Temple's bound for an excited level of He₄H₂⁹⁺ as a piece of the triangular lattice

Nuclei 1–6, of charges 2, 2, 1, 1, 2, 2, are fixed in the xy plane at (0,1), (1,0), (1,2), (2,1), (2,3) and (3,2), with x in units of 1 and y in units of √3. An electron in ℝ³, at distances r₁, …, r₆ from them, has H = −½Δ − 2/r₁ − 2/r₂ − 1/r₃ − 1/r₄ − 2/r₅ − 2/r₆ in atomic units. We enclose the lowest level E that transforms like x under C₂h, about the centroid, from a trial function's mean ⟨H⟩ and variance σ².

Bounds are rounded outwards (lower ones down, upper ones up), and gaps come from the printed numbers. Each basis's ⟨H⟩ and Eckart's numerator are rounded up, and ρ and Eckart's denominator down.

The point group C₂h makes the sites within {1,6}, {2,5} and {3,4} equivalent. The distances, which the sums use unrounded, are
site | to 1 | to 2 | to 3 | to 4 | to 5 | to 6 | others' charge/distance, summed
1 | 0 | 2 | 2 | 2 | 4 | 3.46 | 3.08
2 | 2 | 0 | 3.46 | 2 | 5.29 | 4 | 2.67
3 | 2 | 3.46 | 0 | 2 | 2 | 2 | 4.08

All trial functions below have E's symmetry. If ρ is at most the next level of that symmetry, then ⟨(H−E)(H−ρ)⟩ ≥ 0, so E ≥ ⟨H⟩ − σ²/(ρ − ⟨H⟩) once ⟨H⟩ < ρ. Birman–Schwinger with N Sturmian shells on each of the 6 sites and a bounded tail certifies these floors under the first three such levels:
N | lowest | second | third | time
2 | −10.9 | −10.9 | −8.00 | 20 ms
4 | −6.65 | −6.54 | −4.56 | 20 ms
6 | −5.63 | −5.35 | −4.09 | 60 ms
8 | −5.34 | −4.93 | −3.99 | 0.1 s
12 | −5.23 | −4.72 | −3.93 | 2.0 s
13 | −5.211 | −4.699 | −3.917 | 3.0 s
So take ρ = −4.7.

As a first trial function u, add up
e^(−0.3rᵢ²) + 10e^(−1.5rᵢ²) + 8e^(−10rᵢ²) for i = 1, and its negative for i = 6;
4e^(−1.5rᵢ²) + 3e^(−10rᵢ²) for i = 2, and its negative for i = 5;
−e^(−0.3rᵢ²) for i = 3, and its negative for i = 4.
With T = −½Δ and V = T − H, normalized u has ⟨T⟩ = 2.104, ⟨V⟩ = 7.155, ‖Tu‖² = 14.77, 2⟨Tu,Vu⟩ = 50.39 and ⟨V²⟩ = 65.58. So ⟨H⟩ is in [−5.051, −5.050] and σ² = ‖Hu‖² − ⟨H⟩² ≈ 14.77 − 50.39 + 65.58 − 25.51, from unrounded integrals, is at most 4.45, which gives E ≥ −5.051 − 4.45/0.35 ≥ −17.8.

Now give each site Gaussians with exponents 0.03×2.5ʲ, j = 0–32 for s, 0–16 for p, 0–7 for d and 2–5 for f, and keep their combinations of that symmetry; the interval integrals take 15 s. Temple uses the Ritz vector, and Lehmann's bound is Temple's maximized over the basis, which grows in j or in angular momentum, whichever gives the smaller σ². The split is the percentage of σ² within 0.06 of a site, from 0.06 to 0.6, and beyond 0.6 (uncertified).
basis | size | ⟨H⟩ | σ² ≤ | split | Temple | Lehmann | its gap/(−E)
s, j≤4 | 15 | −4.882 | 3.94 | 33/54/13 | −26.54 | −25.24 | 393%
s, j≤7 | 24 | −5.104 | 3.28 | 80/15/5 | −13.23 | −11.79 | 129%
s, j≤11 | 36 | −5.111 | 0.810 | 78/4/18 | −7.09 | −6.97 | 36%
s, j≤16 | 51 | −5.111 | 0.241 | 28/12/60 | −5.70 | −5.66 | 11%
sp, j≤16 | 153 | −5.171 | 0.0810 | 78/4/18 | −5.35 | −5.34 | 3.3%
sp, j≤21 | 168 | −5.1712 | 0.0259 | 30/13/57 | −5.227 | −5.216 | 0.87%
spd, j≤21 | 240 | −5.1735 | 0.00776 | 85/3/12 | −5.190 | −5.189 | 0.30%
spd, j≤26 | 255 | −5.17357 | 0.00195 | 39/12/49 | −5.1777 | −5.1770 | 0.066%
spdf, j≤26 | 303 | −5.17364 | 0.000781 | 84/3/13 | −5.1753 | −5.1753 | 0.032%
spdf, j≤32 | 321 | −5.173649 | 0.000178 | 28/13/59 | −5.17403 | −5.17397 | 0.0062%
In the last row Temple's bound is 0.000178/0.474 ≈ 0.00038 under ⟨H⟩, and beats the Sturmian floor −5.211.

Raising the top exponent from 6.7×10⁸ to 1.6×10¹¹ divides σ² by 4.4 and lifts Temple's bound by 0.0013, while the unrounded ⟨H⟩ moves by less than 10⁻⁹. A missing cusp costs variance in proportion to (charge × ψ)² at the site. The best ψ has |ψ| = 1.0 at {1,6}, |ψ| = 0.40 at {2,5} and |ψ| = 0.053 at {3,4}, which, counting every site, predicts shares of 86%, 14% and <1%; within 0.06 of the sites, the row spd, j≤21 has 85%, 14% and <1%.

Leaving out some of the 321 functions moves the two unrounded bounds as follows:
left out | ⟨H⟩ rises by | Lehmann falls by
j>11 | 3.2×10⁻⁵ | 1.1
exponents up to 0.075 | 1.6×10⁻⁷ | 3.2×10⁻⁶
p | 0.0037 | 0.066
d | 0.0013 | 0.017
f | 7.7×10⁻⁵ | 0.0017
those on {1,6} | 0.25 | 0.42
those on {2,5} | 0.034 | 0.023
those on {3,4} | 0.0010 | 0.011

The second level's floor from N = 6, −5.35, is under E itself and can't serve as ρ. With ρ = −4.93 from N = 8, Temple's last gap would be 0.00073 in place of 0.00038. Lehmann's method with two levels under ρ = −3.92 gives E ≥ −5.17377. Its floor for the second level of this symmetry, with the second Ritz value, puts that level in [−4.63821, −4.63804], which is [0.53543, 0.53573] above E. By Eckart's inequality, at most (⟨H⟩ − E)/(ρ − E) ≤ 0.00013/0.473 ≤ 0.00028 of the last Ritz vector's squared norm lies outside the true state. Altogether −5.17377 ≤ E ≤ −5.173649.